Casimir bounds for Fe₈Mn₆ as a hexacapped hexagonal bipyramid

Sites 1…6 are Mn²⁺ (s = 5/2); sites 7…14 are Fe³⁺ (s = 5/2). H = Σ J Sᵢ·Sⱼ over 36 bonds (model values, cm⁻¹):
J = 20 on 1–7, 1–12, 2–7, 2–8, 3–8, 3–9, 4–9, 4–10, 5–10, 5–11, 6–11, 6–12, 7–13, 8–14, 9–13, 10–14, 11–13, 12–14
J = 10 on 1–13, 1–14, 2–13, 2–14, 3–13, 3–14, 4–13, 4–14, 5–13, 5–14, 6–13, 6–14
J = 4 on 1–2, 1–6, 2–3, 3–4, 4–5, 5–6
Bound E₀, the lowest of its 7.8×10¹⁰ energies, by splitting H into solvable pieces.

Bounds are rounded outwards (lower ones down, upper ones up). Gaps, the slack and its shares come from the printed numbers.

If H is a sum of pieces, E₀ is at least the sum of their lowest eigenvalues. S(A) sums the spins on the sites A, so S(A)² = Σ s(s+1) + 2Σ Sᵢ·Sⱼ. Two such spins of sizes a and b, coupled to c (written a ⊗ b → c), have S(A)·S(B) = [c(c+1) − a(a+1) − b(b+1)]/2. Images are under the 12 symmetries generated by (2 6)(3 5)(7 12)(8 11)(9 10)(13 14) and (1 2)(3 6)(4 5)(8 12)(9 11).

Minimizing each bond, E₀ ≥ −6×4×(5/2)×(5/2 + 1) − 18×20×(5/2)×(5/2 + 1) − 12×10×(5/2)×(5/2 + 1) = −4410. That would need S₁₃·S(1…7,9,11) = −9×8.75 = −78.75, below its minimum −58.75.

A star is a site with some of its neighbours. A linear program shares the couplings among stars:
  5 S₁₃·S(1…7,9,11) ≥ −5×(5/2)×(45/2 + 1) = −293.75; likewise S₁₄·S(1…6,8,10,12)
  2 S₁·S(2,7,12,13,14) ≥ −2×(5/2)×(25/2 + 1) = −67.5 [12 images]
  S₁·S(7,12,13,14) ≥ −(5/2)×(10 + 1) = −27.5 [6 images]
  15 S₇·S(1,2,13) ≥ −15×(5/2)×(15/2 + 1) = −318.75 [6 images]
Pairs in several pieces get their full J: 2×2 = 4 on 1–2; 15 + 2×2 + 1 = 20 on 1–7; 5 + 2×2 + 1 = 10 on 1–13; 15 + 5 = 20 on 7–13 (and pairs equivalent by symmetry). So E₀ ≥ −2×293.75 − 12×67.5 − 6×27.5 − 6×318.75 = −3475. No weights do better: ⟨Sᵢ·Sⱼ⟩ = −6.25 on 1–2; −175/24 on 1–7; −155/24 on 1–13; −20/3 on 7–13 (and images) obeys all such inequalities at this energy. But it makes S(1,2,7,13)² = 35 + 2×(−6.25 − 2×175/24 − 2×155/24 − 20/3) = −275/6, below its minimum 0.

Adding triangles and tetrahedra:
  6 S₁·S(7,12) ≥ −6×(5/2)×(5 + 1) = −90; likewise S₂·S(7,8), S₃·S(8,9), S₄·S(9,10), S₅·S(10,11) and S₆·S(11,12)
  2 S(1,2,7)² ≥ 2×(1/2)×(3/2) = 1.5; likewise S(1,6,12)², S(2,3,8)², S(3,4,9)², S(4,5,10)² and S(5,6,11)²
  5 S(1,7,13)² ≥ 5×(1/2)×(3/2) = 3.75 [12 images]
Pairs in several pieces get their full J: 10 + 6 + 4 = 20 on 1–7; 2×10 = 20 on 7–13 (and pairs equivalent by symmetry). Subtract the squares' s(s+1) terms, 216×8.75 = 1890. So E₀ ≥ −6×90 + 6×1.5 + 12×3.75 − 1890 = −2376. Bicliques such as S(13,14)·S(1…6) gain nothing.

S(A)², S(B)² and S(A)·S(B) commute, so mixed pieces are solvable too, bonded or not:
  20 S₇·S(1,2,13) + 5 S(1,2,13)² is least at 5/2 ⊗ 9/2 → 2: 20×(−13.75) + 5×24.75 = −151.25 [6 images]
  −6 S₁·S₂ ≥ −6×(5/2)×(5/2) = −37.5; likewise S₁·S₆, S₂·S₃, S₃·S₄, S₄·S₅ and S₅·S₆
Pairs in several pieces get their full J: 10 − 6 = 4 on 1–2 (and pairs equivalent by symmetry). Subtract the squares' s(s+1) terms, 90×8.75 = 787.5. So E₀ ≥ −6×151.25 − 6×37.5 − 787.5 = −1920.

Any state's mean energy bounds E₀ from above. A collinear state with 7…12 down frustrates 18 bonds and gives −18×125 + 6×25 + 12×62.5 = −1350. In a coupled state Sᵢ acts as gᵢS(A) (projection theorem), with g = 1 at first. Joining A to B adds the energy K times the product S(A)·S(B), where K = Σ J gᵢgⱼ over the bonds between them:
  Align S(1…6) to 15: g = 1/6, inner bonds 6×4×6.25 = 150.
  Align S(7,9,11) to 15/2: g = 1/3.
  Align S(8,10,12) to 15/2: g = 1/3.
  S(8,10,12) with S₁₄, 15/2 ⊗ 5/2 → 7: product (56 − 63.75 − 8.75)/2 = −8.25, K = 3×20×(1/3) = 20, energy −165; g scales by (63.75 − 8.25)/56 = 111/112 and 1/112.
  S(1…6) with S(8,10,12,14), 15 ⊗ 7 → 8: product (72 − 240 − 56)/2 = −112, K = 6×20×(1/6)×(37/112) + 6×10×(1/112)×(1/6) = 375/56, energy −750; g scales by (240 − 112)/72 = 16/9 and −7/9.
  S(1…6,8,10,12,14) with S(7,9,11), 8 ⊗ 15/2 → 7/2: product (15.75 − 72 − 63.75)/2 = −60, K = 6×20×(8/27)×(1/3) = 320/27, energy −6400/9; g scales by (72 − 60)/15.75 = 16/21 and 5/21.
  S(1…12,14) with S₁₃, 7/2 ⊗ 5/2 → 1: product (2 − 15.75 − 8.75)/2 = −11.25, K = 6×10×(128/567) + 3×20×(5/63) = 3460/189, energy −4325/21.
So E₀ ≤ 150 − 165 − 750 − 6400/9 − 4325/21 < −1682.0, with S = 1.

method | certified E₀ | relative gap to −1818.0
36 bonds | ≥ −4410.0 | 143%
+ 1370 stars | ≥ −3475.0 | 91%
+ 36 triangles and tetrahedra | ≥ −2376.0 | 31%
+ 129 bicliques | ≥ −2376.0 | 31%
12 pieces as above | ≥ −1920.0 | 5.6%
SDP, ⟨O†O⟩ ≥ 0 for O linear in the spins (13 moments, <0.1 s) | ≥ −2152.6 | 18%
SDP, O quadratic (412 moments, 0.6 s) | ≥ −1853.3 | 1.9%
collinear | ≤ −1350.0 | 26%
coupled | ≤ −1682.0 | 7.5%
matrix-product state (80 multiplets kept, S = 1, 13 s) | ≤ −1818.0 | 0

Uncertified ⟨Sᵢ·Sⱼ⟩, averaged over images, in the matrix-product state (coupled state in brackets): 5.64 (6.25) on 1–2, −6.41 (−6.05) on 1–7, −0.97 (−1.35) on 1–13, −2.48 (−1.82) on 7–13. The last split's slack, −1818 + 1920 = 102, divides among its pieces by how far their means in that state (from unrounded correlations) exceed their minima:
piece | mean | minimum | share with images
20 S₇·S(1,2,13) + 5 S(1,2,13)² | −137.9 | −151.25 | 79%
−6 S₁·S₂ | −33.9 | −37.5 | 21%